Casimir inequalities for the spin-(2, ½, 1, ½) Heisenberg chain of corner-sharing pentagons

Each cell n ∈ ℤ has spins aₙ, bₙ, cₙ and dₙ of lengths 2, ½, 1 and ½ (ħ = 1), and

H = Σₙ [aₙ·bₙ + bₙ·dₙ + dₙ·aₙ₊₁ − 2 (aₙ·cₙ + cₙ·aₙ₊₁)].

Bound the ground-state energy per cell, e, in exact rationals by adding angular momenta.

Bounds and percentage ranges are rounded outwards (lower ends down, upper ends up). The gap and percentages come from the printed bounds.

Averaged over n, let x = ⟨aₙ·bₙ + dₙ·aₙ₊₁⟩/2, y = ⟨bₙ·dₙ⟩ and z = ⟨aₙ·cₙ + cₙ·aₙ₊₁⟩/2, so that e = 2x + y − 4z. A block here is two groups of spins, with one coupling inside each and one between them. The pairs in a group of total length A add up to [A(A + 1) − Σs(s + 1)]/2, and groups of lengths A ≥ B have a scalar product in [−B(A + 1), AB]. A block's lowest level, averaged over its images under the lattice's symmetries, is a linear inequality on the means, and a linear program combines these.

Single bonds give x ≥ −3/2, y ≥ −3/4 and z ≤ 2, so e ≥ −3 − 3/4 − 8 = −47/4 = −11.75.

Blocks of three spins:
- b₁·(a₁ + d₁) ≥ −½×(5/2 + 1), so x + y ≥ −7/4 (the last optimum had −9/4).
Then e = x + (x + y) − 4z ≥ −3/2 − 7/4 − 8 = −45/4 = −11.25. An optimal point is x = −3/2, y = −1/4, z = 2. Such blocks of four, five or six gain nothing in x, y and z alone.

Bring in the uncoupled p = ⟨aₙ·dₙ + bₙ·aₙ₊₁⟩/2 and q = ⟨aₙ·aₙ₊₁⟩, which must cancel in the end:
- With b₁ + d₁ of length 0 or 1, (a₁ + a₂)·(b₁ + d₁) + 5 b₁·d₁ is at least 0 − 15/4 = −15/4 or −5 + 5/4 = −15/4, so 2x + 5y + 2p ≥ −15/4.
- With a₁ + b₁ of length 3/2 or 5/2, −5 a₂·(a₁ + b₁) + 4 a₁·b₁ is at least −15 − 6 = −21 or −25 + 4 = −21, so 4x − 5p − 5q ≥ −21.
- With a₁ + a₂ of length 0, 1, 2, 3 or 4, −4 c₁·(a₁ + a₂) + a₁·a₂ is at least −6, −9, −11, −12 or −12, so −8z + q ≥ −12.
Then e = (32/25)x + (1/5)(2x + 5y + 2p) + (2/25)(4x − 5p − 5q) − (4/5)z + (2/5)(−8z + q) ≥ −48/25 − 3/4 − 42/25 − 8/5 − 24/5 = −43/4 = −10.75. An optimal point is x = −3/2, y = 1/4, z = 2, p = −1, q = 4.

All two-group blocks of up to six among seven consecutive spins (ordered a₁, b₁, c₁, d₁, a₂, …), with 15 unknowns, stay at −43/4. The uncoupled p and q were picked with hindsight, by trying subsets of the means in this program's certificate.

From above, take products of blocks in which two groups at full length are coupled to their least total spin. The projection theorem gives the moments, and a bond between blocks has their product. Periods of 1 and 2 cells were searched.
- Single spins, repeated every cell: point a₁, c₁ up and b₁, d₁ down. Then x = −1, y = 1/4 and z = 2, so e ≤ −39/4 = −9.75.
- Pairs: nothing lower was found.
- Up to five spins, repeated every two cells: couple c₂ + a₃ + c₃ (spin 4) with d₂ + b₃ (spin 1) to total spin 3, pointing up, so that, for example, ⟨d₂·a₃⟩ = −5/4, ⟨c₂·d₂⟩ = −5/8, ⟨aᶻ₃⟩ = 15/8, ⟨cᶻ₂⟩ = 15/16 and ⟨dᶻ₂⟩ = −3/8; point a₂ up and d₁, b₂ down. Then x = (−2×5/4 − 2×1)/4 = −9/8, y = 3/16 and z = (2×2 + 2×15/8)/4 = 31/16, so e ≤ −157/16 = −9.8125.

Numerically, weighted clusters of 9 spins certify e ≥ −10.330 (0.2 s for the best cluster tried), and a matrix-product state of bond dimension 32 certifies e ≤ −10.295 (0.7 s). The gap between the rational bounds −43/4 and −157/16 is 0.938, about 9.1% of |e| ≈ 10.295. By the numerical bounds, the rational lower bound's own error is 44 to 49% of that gap.

The matrix-product state has x = −1.3504, y = 0.1791, z = 1.9434, p = −0.8112 and q = 3.5806 (uncertified). Its excess over −43/4 is the sum of each inequality's slack times its multiplier:

inequality | slack | multiplier | product
x ≥ −3/2 | 0.1496 | 32/25 | 0.1915
2x + 5y + 2p ≥ −15/4 | 0.3223 | 1/5 | 0.0645
4x − 5p − 5q ≥ −21 | 1.7514 | 2/25 | 0.1401
z ≤ 2 | 0.0566 | 4/5 | 0.0453
−8z + q ≥ −12 | 0.0334 | 2/5 | 0.0134

These products, from the rounded means, add up to 0.4548.